Which orbitals give the best lower bound from a few operators: one C–O π bond and two lone pairs of the cation FC=C1[CH+]O1

The cation C₃H₂FO⁺ (SMILES FC=C1[CH+]O1, with its heavy atoms numbered from the left). Bond lengths in Å: C4–O 1.25. We keep 6 electrons in 4 localized RHF/6-31G* orbitals, and freeze the other 30. Filled in the mean field: 1 = sp(O), 2 = p(F), 3 = π(C4–O). Empty: 4 = π*(C4–O).

Let a_p and b_p remove an up and a down electron from orbital p, and E_pq = a_p†a_q + b_p†b_q. Then H = Σ h_pq E_pq + ½ Σ (pq|rs) (E_pq E_rs − δ_qr E_ps) is defined by these rounded integrals, with h_pq = h_qp and (pq|rs) = (qp|rs) = (rs|pq). Any others are set to zero. That can drop small repulsion integrals, apart from their mean field, which we add to h. With that and the rounding, this H is only a model of the active space. Energies are in millihartree.
h11 = −3612, h22 = −2438, h33 = −3053, h44 = −2020, h23 = −20, h24 = 15, h34 = 420
(11|11) = 896, (11|22) = 165, (11|33) = 648, (11|44) = 404, (22|22) = 863, (22|33) = 170, (22|44) = 157, (33|33) = 650, (33|44) = 461, (44|44) = 553
(13|13) = 83, (14|14) = 28, (24|24) = 2, (34|34) = 104
(11|23) = 15, (11|24) = −12, (11|34) = −171, (22|23) = 6, (22|24) = 26, (22|34) = −5, (33|23) = 11, (33|24) = −13, (33|34) = −116, (44|24) = −14, (44|34) = 44
(12|13) = 4, (12|14) = −2, (13|14) = −47, (23|34) = −7

E₀ is the lowest energy of this finite-basis H for 6 electrons with total spin 0. ⟨H⟩ is linear in the moments γ_pq = ⟨E_pq⟩ and Γ(pq|rs) = ⟨E_pq E_rs⟩ − δ_qr γ_ps, the spin-free one- and two-electron reduced density matrices (RDMs). As H is real, we can take the state to be real, with γ_pq = γ_qp and Γ(pq|rs) = Γ(rs|pq) = Γ(qp|sr). Minimizing ⟨H⟩ over all values of the moments that meet a chosen set of necessary conditions is a semidefinite program, and gives a lower bound (the variational 2-RDM method, or bootstrap).

Our operators are the excitations E_pq, the triplet excitations M_pq = √6 b_p†a_q, the singlet pairs S_pq = b_q a_p + b_p a_q, the triplet pairs T_pq = √6 a_q a_p, the hole pairs S† and T†, and c_p = √2 a_p and c†. The square roots only clear fractions. Averaging a state over all directions of its spin leaves γ and Γ unchanged, so we always do so, for trial states too. Then γ and Γ determine the averages of our operators' products. Normal ordering gives
⟨E_pq†E_rs⟩ = δ_pr γ_qs + Γ(qp|rs)
⟨M_pq†M_rs⟩ = 3δ_pr γ_qs − Γ(qp|rs) − 2Γ(qs|rp)
⟨S_pq†S_rs⟩ = Γ(pr|qs) + Γ(ps|qr)
⟨T_pq†T_rs⟩ = Γ(pr|qs) − Γ(ps|qr)
For holes, add 2δ_pq w_rs + 2δ_rs w_pq − δ_ps w_rq − δ_rq w_ps to each Γ(pq|rs), where w = δ − γ.

The N-representability conditions that we impose are:
- Sum rules, two for the number of electrons and one for the total spin: Σ γ_pp = 6, Σ_r Γ(pq|rr) = 5γ_pq and Σ_r Γ(pr|rq) = −γ_pq.
- Box bounds: 0 ≤ γ_pp ≤ 2, 0 ≤ Γ(pp|qq) ≤ 4, and any other γ is within ±1 and Γ within ±2.
- ⟨A†A⟩ ≥ 0 for each single operator A above.
- The square O†O has ⟨O†O⟩ ≥ 0 for every real combination O of the operators in a chosen basis, so that their moment matrix ⟨A†B⟩ is positive semidefinite. It has a block for each type of operator, and the constant 1 counts as type E. Complete blocks give the P (S, T), Q (S†, T†) and G (E, M) conditions. With only two holes, Q alone would already be exact.

This H is small enough to diagonalize, so we do that first. To make a trial state, we take the main kets of the exact lowest state, and optimize and round their amplitudes. This trial state, which we don't normalize, gives an upper bound. In its kets, pq creates the singlet pair a_p†b_q† + a_q†b_p†, and pp creates a_p†b_p†.
ψ = 100|11 22 33⟩ − 11|11 22 44⟩ + 4|11 22 34⟩ − |22 33 44⟩
Its energy is U ≈ −12042.682, and its correlation energy, counted from its first ket, is 11.7. The orbitals hold 2.00, 2.00, 1.97 and 0.03 electrons. By the gap we mean U minus the lower bound, and by a gain or loss a rise or fall of the lower bound. We also solve with complete blocks beforehand, and use that bound and E₀ to judge our progress and decide when to stop.

We start with these operators in the basis:
Complete blocks: S, T
The bound is then −12563.

A complete block is the same condition in any orbitals, but a few operators are not, and nor are the box bounds. We add up to 12 operators in these orbitals, and then start again in atom-centred orbitals that span the same space. To set that budget, we made a first run in each set of orbitals, not shown here. Each could go past 12 operators while its gap was still large, but had to stop once it had 24 or more. They added 13 and 12 respectively. We took the smallest number, but at least 12. At each step we look for single operators or small groups that would rule out the current minimizer, and shortlist them, mainly by cheap estimates that use ψ. We try each candidate by solving again, and keep the one that raises the bound most per operator. Those that we show or work through are picked afterwards: the winner, and a sample that favours large gains and violations. Choices are made before rounding, and ties or very near ties are broken arbitrarily. Gains, losses and computed bounds follow from the rounded gaps, so a very small gain or loss shows as zero. Moments, matrix entries, weights and other diagnostics are each rounded from unrounded values, so they can disagree in the last digits, or show as zero when small. Numbers are computed in floating point unless they are called proved. Proved bounds are rounded outwards, and the windows between them come from the printed numbers, as do percentages. By the minimizer we mean the optimal moments, taken near their analytic centre if they aren't unique.

The dual solution is a certificate: it writes ⟨H⟩ as the bound plus nonnegative terms, such as weighted squares. A term's slack is its value in ψ, so the slacks add up to the gap and show where the bound, or ψ, falls short. In a tight certificate, an operator's square can therefore have a large weight only if the operator nearly annihilates ψ. A certificate's split into squares isn't unique, so squares that we quote in different places can come from different splits. If a square averages to −v at the minimizer, forcing it up to zero should raise the bound by about kv²/2, where k is its stiffness. A new operator often gains more than that, since it allows other squares too. One extra solve gives the stiffness of every square: 1/k = gᵀ(∇²Φ)⁻¹g, where g is the gradient of that average with respect to the independent moments, and Φ = −μ Σ log det is the interior-point solver's barrier, summed over the blocks and scalar inequalities, at the central path's point with μ = gap/200. These estimates can be a poor guide, so we leave them out at steps where box bounds account for much of the gap, and out of a step's table, or its set of worked examples, if that has an estimate far above the gap.

Step 1. The gap is 520. We try 22 candidates, and show 10.
Slack in each block or other part of the certificate, leaving out any that rounds to zero: box bounds 19, S 297, T 204.
The off-diagonal moments that lower the minimizer's energy most, relative to ψ, are Γ(11|34) = 1.62 (0.14 in ψ; coefficient −342 in ⟨H⟩, counting every term with this moment), Γ(13|13) = −1.45 (0.00 in ψ; coefficient 83 in ⟨H⟩) and Γ(11|23) = −2 (0.00 in ψ; coefficient 30 in ⟨H⟩).
add | lowest eigenvector of the enlarged matrix | eigenvalue −v | eigenvector's square in ψ | k | kv²/2 | gain
E11, E22, E34 | 0.7 E34 − 0.5 E11 + 0.5 E22 | −2.0 | 0.01 | 640 | 1280 | 267
E13, E14 | 0.7 E13 + 0.7 E14 | −0.81 | <0.001 | 440 | 144 | 75
E13, E31 | 0.8 E13 + 0.7 E31 | −1.3 | 0.01 | 75 | 63 | 43
M12, M13, M31 | 0.6 M13 − 0.6 M31 − 0.5 M12 | −6.1 | 0.03 | 8.0 | 149 | 65
M13, M14 | 0.7 M13 + 0.7 M14 | −2.4 | <0.01 | 260 | 749 | 217
M13, M21, M31 | 0.6 M13 − 0.6 M31 + 0.6 M21 | −6.9 | 0.03 | 4.9 | 117 | 73
M22, M23, M24 | 0.7 M23 + 0.6 M22 − 0.5 M24 | −4.3 | 0 | 10 | 92 | 165
S11†, S33† | 0.7 S11† + 0.7 S33† | −2.7 | 0.03 | 21 | 77 | 45
S13†, S14† | 0.7 S13† − 0.7 S14† | −0.81 | 0 | 1700 | 558 | 112
T23†, T24† | 0.7 T23† + 0.7 T24† | −2.4 | 0 | 330 | 950 | 211
We keep M13 and M14. Since M13 puts an electron into the nearly full sp(O), it nearly annihilates ψ, and its square averages to only 0.0006 there. The new certificate has M13 in the square of M13 + M14, with weight 57, and its cross terms with M13 supply −229 of the coefficient −342 of Γ(11|34) in ⟨H⟩.

Step 2. The gap is 303. We try 22 candidates, and show 8.
Terms with most slack, taking at most one from each block: the square of S34 − 0.8 S33 − 0.5 S11 − 0.34 S44 + … with weight 54 has 164; the square of T24 + 0.3 T23 − 0.03 T34 with weight 91 has 68.
Off the diagonal, the energy is lowered most by Γ(13|13) = −1.88 (0.00 in ψ; coefficient 83 in ⟨H⟩), γ34 = −0.09 (0.07 in ψ; coefficient 840 in ⟨H⟩) and Γ(11|34) = 0.38 (0.14 in ψ; coefficient −342 in ⟨H⟩).
add | eigenvector | −v | in ψ | k | kv²/2 | gain
E13, E14, E31 | 0.7 E13 + 0.6 E31 + 0.4 E14 | −2.2 | 0.01 | 56 | 136 | 164
E13, E31 | 0.7 E13 + 0.7 E31 | −1.8 | 0.02 | 92 | 149 | 62
M12, M21 | 0.7 M12 − 0.6 M21 − 0.4 M13 + … | −5.9 | <0.01 | 0.44 | 8 | 35
M12, M21, M31 | 0.5 M31 − 0.5 M21 − 0.5 M13 + 0.4 M12 + … | −9.4 | 0.03 | 0.75 | 33 | 117
M31 | 0.7 M31 − 0.7 M13 − 0.2 M14 | −5.5 | 0.05 | 8.1 | 123 | 67
S11†, S33† | 0.7 S33† + 0.7 S11† | −3.6 | 0.03 | 26 | 168 | 67
T13†, T14† | 0.7 T13† − 0.7 T14† | −1.5 | 0 | 91 | 102 | 64
T23†, T24† | 0.7 T23† + 0.7 T24† | −1.5 | 0 | 91 | 102 | 64
We keep M31, which moves an electron from sp(O) to π(C4–O) and flips its spin. Since M31 puts an electron into the nearly full π(C4–O), it nearly annihilates ψ, and its square averages to only 0.081 there. The new certificate has M31 in the square of M31 − 0.71 M13 + 0.44 M14, with weight 11, and its cross terms with M31 supply 49 of the coefficient 83 of Γ(13|13) in ⟨H⟩.

Step 3. The gap is 236.2. We try 22 candidates, and show 11.
(a) The minimizer has Γ(33|34) = 0.55 (0.08 in ψ; coefficient −232 in ⟨H⟩), γ34 = −0.10 (0.07 in ψ; coefficient 840 in ⟨H⟩), Γ(33|33) = 1.70 (1.97 in ψ), γ33 = 1.83, γ44 = 0.30, Γ(33|44) = 0.39 and Γ(34|43) = 0.01. For O = S33† − 0.9 S34†,
⟨O†O⟩ = [4 − 4γ33 + 2Γ(33|33)] + 0.81[2 − γ33 − γ44 + Γ(33|44) + Γ(34|43)] − 1.8[2Γ(33|34) − 2γ34] = 0.08 + 0.22 − 2.34 = −2.04, against 0.02 in ψ.
Adding S33† and S34† would give the enlarged matrix the lowest eigenvalue −1.1, whose eigenvector's square has stiffness 280, which suggests a gain of 169. They gain 101.5.
(b) The minimizer has Γ(11|23) = −2 (0.00 in ψ; coefficient 30 in ⟨H⟩), γ11 = 1.87, Γ(11|22) = 3.74, Γ(11|33) = 3.40, Γ(12|21) = −1.87, Γ(12|31) = 0.23 and Γ(13|31) = −1.70. For O = M21 − 0.9 M31,
⟨O†O⟩ = [3γ11 − 2Γ(11|22) − Γ(12|21)] + 0.81[3γ11 − 2Γ(11|33) − Γ(13|31)] + 1.8[2Γ(11|23) + Γ(12|31)] = 0.00 + 0.41 − 6.79 = −6.38, against 0.07 in ψ.
Adding M21 would give eigenvalue −3.9 and stiffness 2.2, so we expect 17. It gains 37.6.
(c) The minimizer has Γ(13|41) = −1.04 (−0.07 in ψ; coefficient −94 in ⟨H⟩) and γ34 = −0.10 (0.07 in ψ; coefficient 840 in ⟨H⟩). For A = T13† and B = T14†,
⟨A†A⟩ = 6 − 3γ11 − 3γ33 + Γ(11|33) − Γ(13|31) = 0
⟨A†B⟩ = −3γ34 + Γ(11|34) − Γ(13|41) = 1.90, ⟨B†B⟩ = 6 − 3γ11 − 3γ44 + Γ(11|44) − Γ(14|41) = 0
So O = A − B has ⟨O†O⟩ = −3.8, against 0 in ψ.
Adding T13† and T14† would give eigenvalue −1.9 and stiffness 120, so we expect 217. They gain 123.2.
Gains from other candidates: E13 and E14 → 98.9; M12 → 26.1; M22 and M23 → 5.9; M22, M23 and M32 → 11.0; M23 and M33 → 1.8; S12† and S13† → 18.8; T23† and T24† → 123.2; T23†, T24† and T34† → 138.7.
We keep T13† and T14†.

Step 4. The gap is 113.0. We try 22 candidates, and show 9.
Slack by part: box bounds 25, M 1, S 85, T 2.
Terms with most slack: the square of S24 − 0.73 S34 + 0.37 S23 + 0.32 S44 + … with weight 68 has 42; 12(2 + Γ(11|23)) has 25.
(a) The minimizer has Γ(11|23) = −2 (0.00 in ψ; coefficient 30 in ⟨H⟩), γ11 = 1.97, Γ(11|22) = 3.91, Γ(11|33) = 3.77, Γ(12|21) = −1.91, Γ(12|31) = 0.32 and Γ(13|31) = −1.88. For O = M21 − M31,
⟨O†O⟩ = [3γ11 − 2Γ(11|22) − Γ(12|21)] + [3γ11 − 2Γ(11|33) − Γ(13|31)] + 2[2Γ(11|23) + Γ(12|31)] = 0.00 + 0.25 − 7.36 = −7.11, against 0.08 in ψ.
Adding M21 would give eigenvalue −4.5 and stiffness 1.9, so we expect 19. It gains 36.1.
(b) The minimizer has Γ(11|23) = −2 (0.00 in ψ; coefficient 30 in ⟨H⟩). For A = T12† and B = T13†,
⟨A†A⟩ = 6 − 3γ11 − 3γ22 + Γ(11|22) − Γ(12|21) = 0
⟨A†B⟩ = −3γ23 + Γ(11|23) − Γ(12|31) = −1.20, ⟨B†B⟩ = 6 − 3γ11 − 3γ33 + Γ(11|33) − Γ(13|31) = 0
So O = A + B has ⟨O†O⟩ = −2.4, against 0 in ψ.
Adding T12† would give eigenvalue −1.2 and stiffness 37, so we expect 27. It gains 15.5.
(c) The minimizer has Γ(12|13) = −0.92 (0.00 in ψ; coefficient 8 in ⟨H⟩) and γ22 = 1.97. For O = M12 − M31,
⟨O†O⟩ = [3γ22 − 2Γ(11|22) − Γ(12|21)] + [3γ11 − 2Γ(11|33) − Γ(13|31)] + 6Γ(12|13) = 0.00 + 0.25 − 5.52 = −5.27, against 0.08 in ψ.
Adding M12 would give eigenvalue −3.7 and stiffness 1.6, so we expect 11. It gains 21.6.
Gains from other candidates: E11, E22 and E23 → 34.8; E11, E22 and E32 → 35.8; E11 and E23 → 21.5; M23 and M33 → 4.1; S12† and S13† → 6.0; S23† and S24† → 44.2.
We keep M21, which moves an electron from sp(O) to p(F) and flips its spin. The new certificate has M21 in the square of M21 − 0.15 M31 − 0.03 M13 + …, with weight 39, and its cross terms with M21 supply 23 of the coefficient 30 of Γ(11|23) in ⟨H⟩.

In tables, O combines the new operators, and perhaps some already in the basis, so that its square has a negative average at the minimizer.

Steps 5 to 9, showing only what we keep:
step | gap | add | O | ⟨O†O⟩ | in ψ | gain
5 | 76.9 | S23†, S24† | S23† + S24† | −1.0 | 0 | 34.8
6 | 42.1 | M12 | M12 + M13 | −2.8 | <0.01 | 22.0
7 | 20.08 | S22† | S22† − S23† | −4.2 | 0 | 10.10
8 | 9.98 | S34† | S34† − 0.9 S23† | −0.34 | 0.006 | 4.35
9 | 5.63 | S44† | S34† + 0.1 S44† | −0.034 | 0.014 | 2.32

With 12 operators added, the bound is −12045.99 and the gap is 3.31.

The sum-of-squares certificate for the conditions that we chose, rounded to rational numbers and verified in exact arithmetic, proves E₀ ≥ −12046.00. These are some of its main squares:
weight | operator | slack
228 | S44 + 0.35 S34 + 0.11 S33 + 0.03 S11 + … | 0.72
154 | S34† + 0.04 S44† + … | <0.0001
27 | S34 + S24 − 0.1 S33 − 0.03 S23 + … | 1.12
To see why S44 and S33 go together, note that S44|11 22 44⟩ = S33|11 22 33⟩. These kets have amplitudes −11 and 100 in ψ, so they cancel in S44 + 0.11 S33. Its square averages to 0.00040 in ψ, against 0.048 for S44 alone.
Note that S34†|11 22 34⟩ = −S44†|11 22 33⟩. These kets have amplitudes 4 and 100 in ψ, so they cancel in S34† + 0.04 S44†. Its square averages to 0 in ψ, against 0.0063 for S34† alone.

With the trial state, we have proved −12046.00 ≤ E₀ ≤ −12042.68, a window of 3.32, or 28% of ψ's correlation energy. Our earlier diagonalization gave E₀ ≈ −12042.70, so the lower bound is off by 3.30 and the upper by 0.02.

Now take atom-centred orbitals. In terms of the first set of orbitals χ, they are:
1 = sp(O) ≈ χ1
2 = p(F) ≈ χ2
3 = p(C4) ≈ 0.43χ3 + 0.90χ4
4 = p(O) ≈ 0.90χ3 − 0.43χ4
The integrals are rounded afresh, so E₀ may change a little:
h11 = −3612, h22 = −2436, h33 = −1885, h44 = −3189, h23 = 29, h24 = −17, h34 = −132
(11|11) = 896, (11|22) = 165, (11|33) = 316, (11|44) = 735, (22|22) = 865, (22|33) = 154, (22|44) = 171, (33|33) = 614, (33|44) = 363, (44|44) = 787
(13|13) = 2, (14|14) = 109, (34|34) = 5
(11|23) = 2, (11|24) = 8, (11|34) = −14, (22|23) = −2, (22|24) = 6, (22|34) = 2, (33|23) = 4, (33|34) = −4, (44|23) = 2, (44|24) = 8, (44|34) = −5
(12|14) = 2, (13|14) = −9

As before, we first diagonalize H, solve with complete blocks, and make a trial state:
ψ = 200|11 22 44⟩ + 117|11 22 34⟩ + 32|11 22 33⟩ − 9|11 23 44⟩ + 5|11 24 33⟩ − 3|22 33 44⟩
Its energy is U ≈ −12041.008, and its correlation energy, counted from the determinant of its most occupied natural orbitals, is 12.6. The orbitals hold 2.00, 2.00, 0.43 and 1.57 electrons.

With the same starting basis, the bound is −12244.8.

Step 1. The gap is 203.8. We try 22 candidates, and show 6.
Slack by part: box bounds 33, single operators 2, S 165, T 4.
Off the diagonal, the energy is lowered most by Γ(14|14) = −1.64 (0.00 in ψ; coefficient 109 in ⟨H⟩), Γ(11|24) = −2 (0.07 in ψ; coefficient 16 in ⟨H⟩), γ23 = −0.41 (−0.07 in ψ; coefficient 58 in ⟨H⟩) and Γ(24|44) = −0.79 (0.03 in ψ; coefficient 16 in ⟨H⟩).
add | O | ⟨O†O⟩ | in ψ | gain
E14, E41 | E14 + 0.9 E41 | −2.7 | 0.34 | 135.4
M14, M21, M41 | M14 − 0.9 M41 + 0.7 M21 | −15 | 1.2 | 155.1
M14, M41 | M14 − 0.9 M41 | −8.1 | 1.0 | 135.4
S11†, S34†, S44† | S11† + 0.9 S44† + 0.4 S34† | −7.2 | 0.03 | 149.8
S11†, S44† | S11† + S44† | −6.6 | 0.05 | 140.5
T23†, T34† | T23† + T34† | −4.1 | 0 | 25.1
We keep S11† and S44†.

Step 2. The gap is 63.3. We try 22 candidates, and show 9.
Slack by part: box bounds 36, single operators 1, S 20, S† 1, T 5.
Terms with most slack: 16(2 + Γ(11|24)) has 33; the square of S44 − 0.98 S34 + 0.97 S24 − 0.64 S23 + … with weight 5.8 has 11.
Off the diagonal, the energy is lowered most by Γ(11|24) = −2 (0.07 in ψ; coefficient 16 in ⟨H⟩), γ23 = −0.55 (−0.07 in ψ; coefficient 58 in ⟨H⟩), γ34 = 0.83 (0.79 in ψ; coefficient −264 in ⟨H⟩) and Γ(24|44) = −0.46 (0.03 in ψ; coefficient 16 in ⟨H⟩).
add | O | ⟨O†O⟩ | in ψ | gain
1, E23 | E23 + 0.4 | −0.27 | 0.11 | 19.0
E11, E24 | E24 + 0.4 E11 | −0.94 | 0.70 | 29.5
M12, M21 | M12 + M21 | −11 | <0.1 | 0.9
M12, M21, M41 | M12 + 0.9 M21 − 0.6 M41 | −15 | 0.6 | 19.2
S22† | S11† − S22† | −7.1 | <0.01 | 1.1
T12†, T14† | T12† + T14† | −4.2 | 0 | 29.2
T23†, T24†, T34† | T34† + 0.9 T23† − 0.5 T24† | −5.0 | 0 | 34.9
T24†, T34† | T24† − T34† | −2.5 | 0 | 18.7
c2†, c4† | c2† − 0.7 c4† | −0.61 | 0.26 | 22.0
We keep E11 and E24.

Step 3. The gap is 33.8. We try 22 candidates.
Slack by part: single operators 2.5, E 5.2, S 22.8, S† 2.1, T 1.2.
Terms with most slack: the square of S24 + 0.7 S44 − 0.41 S34 − 0.41 S23 + … with weight 5.0 has 11; the square of E24 + 0.09 E11 with weight 100 has 5.
Off the diagonal, the energy is lowered most by γ23 = −0.38 (−0.07 in ψ; coefficient 58 in ⟨H⟩), γ34 = 0.83 (0.79 in ψ; coefficient −264 in ⟨H⟩), Γ(24|44) = −0.49 (0.03 in ψ; coefficient 16 in ⟨H⟩) and Γ(11|24) = −0.37 (0.07 in ψ; coefficient 16 in ⟨H⟩).
As a check, we then solve for each operator not yet in block E, with these gains: the constant → 0.4; E12 → 0.0; E13 → 0.0; E14 → 0.0; E21 → 0.0; E22 → 0.2; E23 → 1.7; E31 → 0.0; E32 → 0.4; E33 → 0.0; E34 → 0.1; E41 → 0.0; E42 → 0.6; E43 → 0.0; E44 → 0.4.
And for each not yet in block S†: S12† → 0.0; S13† → 0.0; S14† → 0.0; S22† → 1.0; S23† → 5.8; S24† → 7.3; S33† → 6.3; S34† → 9.0.
The best of these is also the best of our candidates. We keep S34†, which puts a singlet pair into p(C4) and p(O). Note that S44†|11 22 33⟩ = −S34†|11 22 34⟩. These kets have amplitudes 32 and 117 in ψ, so they cancel in S44† + 0.27 S34†. Its square averages to 0.00001 in ψ, against 0.060 for S44† alone. The new certificate has S34† in the square of S44† + 0.21 S34† − 0.18 S11†, with weight 139, and its cross terms with S34† supply −119 of the coefficient −264 of γ34 in ⟨H⟩.

Step 4. The gap is 24.84. We try 22 candidates, and show 9.
Terms with most slack: the square of S24 + 0.63 S44 + 0.61 S33 + 0.28 S11 + … with weight 3.6 has 10; the square of E24 + 0.04 E11 with weight 202 has 3.5.
(a) The minimizer has Γ(12|31) = 1.20 (0.07 in ψ; coefficient 0 in ⟨H⟩), γ22 = 2.00, γ23 = −0.38, γ33 = 0.49, Γ(12|21) = −2.00 and Γ(13|31) = −0.49. For O = E12 − E13,
⟨O†O⟩ = [γ22 + Γ(12|21)] + [γ33 + Γ(13|31)] − 2[γ23 + Γ(12|31)] = 0.00 + 0.00 − 1.64 = −1.64, against less than 0.01 in ψ.
Adding E12 and E13 would give eigenvalue −0.82 and stiffness 26, so we expect 8.7. They gain 6.09, though neither helps alone.
(b) The minimizer has Γ(12|12) = 1.67 (0.00 in ψ; coefficient 0 in ⟨H⟩). For A = S11† and B = S22†,
⟨A†A⟩ = 4 − 4γ11 + 2Γ(11|11) = 0.00
⟨A†B⟩ = 2Γ(12|12) = 3.33, ⟨B†B⟩ = 4 − 4γ22 + 2Γ(22|22) = 0
So O = A − B has ⟨O†O⟩ = −6.7, against less than 0.01 in ψ.
Adding S22† would give eigenvalue −3.8 and stiffness 0.40, so we expect 2.9. It gains 1.13.
(c) The minimizer has γ23 = −0.38 (−0.07 in ψ; coefficient 58 in ⟨H⟩) and Γ(24|43) = −0.33 (0.09 in ψ; coefficient 0 in ⟨H⟩). For A = T24† and B = T34†,
⟨A†A⟩ = 6 − 3γ22 − 3γ44 + Γ(22|44) − Γ(24|42) = 0
⟨A†B⟩ = −3γ23 + Γ(23|44) − Γ(24|43) = 0.89, ⟨B†B⟩ = 6 − 3γ33 − 3γ44 + Γ(33|44) − Γ(34|43) = 0
So O = A − B has ⟨O†O⟩ = −1.8, against 0 in ψ.
Adding T24† and T34† would give eigenvalue −0.89 and stiffness 30, so we expect 12. They gain 9.46.
Gains from other candidates: E23 → 2.98; E32 → 1.06; M12 and M21 → 0.93; S24† → 7.22; T12† and T13† → 9.46; c2†, c3† and c4† → 9.69.
We keep S24†, which puts a singlet pair into p(F) and p(O).

Steps 5 to 9, showing only what we keep:
step | gap | add | O | ⟨O†O⟩ | in ψ | gain
5 | 17.62 | T12†, T13† | T12† + T13† | −1.6 | 0 | 9.80
6 | 7.82 | E34 | E24 + 0.2 E11 − 0.2 E34 | −0.055 | 0.11 | 3.19
7 | 4.63 | T14† | T12† + T14† | −0.82 | 0 | 1.84
8 | 2.785 | E43 | E24 − 0.6 E43 + 0.2 E11 | −0.15 | 0.10 | 0.968
9 | 1.817 | E33 | E43 + 0.9 E33 − 0.6 E11 | −0.063 | 0.0070 | 0.650

With 12 operators added, the bound is −12042.175 and the gap is 1.167.

The sum-of-squares certificate for the conditions that we chose, rounded to rational numbers and verified in exact arithmetic, proves E₀ ≥ −12042.176. These are some of its main squares:
weight | operator | slack
206 | S44† + 0.27 S34† + 0.03 S24† | 0.01
102 | S34 − 0.58 S44 − 0.13 S33 + 0.1 S24 + … | 0.15
15 | S13 − 0.51 S14 + 0.13 S12 | 0.67
The operator S34 − 0.5 S44 takes an electron from the antibonding combination of p(C4) and p(O), φ3 − 0.5φ4 (where φ_p is orbital p), which holds only 0.03 electrons. So its square averages to only 0.020 in ψ, against 0.80 for S34 alone.

With the trial state, we have proved −12042.176 ≤ E₀ ≤ −12041.007, a window of 1.169, or 9.3% of ψ's correlation energy. Our earlier diagonalization gave E₀ ≈ −12041.017, so the lower bound is off by 1.159 and the upper by 0.010.

Each set of orbitals has its own trial state, and complete blocks would leave them gaps of 0.022 and 0.009. So to compare them, we give how far each gap is above that:
operators added, at most | localized orbitals | atom-centred orbitals
0 | 520 | 203.8
2 | 303 | 63.3
5 | 113.0 | 24.83
7 | 76.9 | 17.61
10 | 9.96 | 2.776
12 | 3.29 | 1.158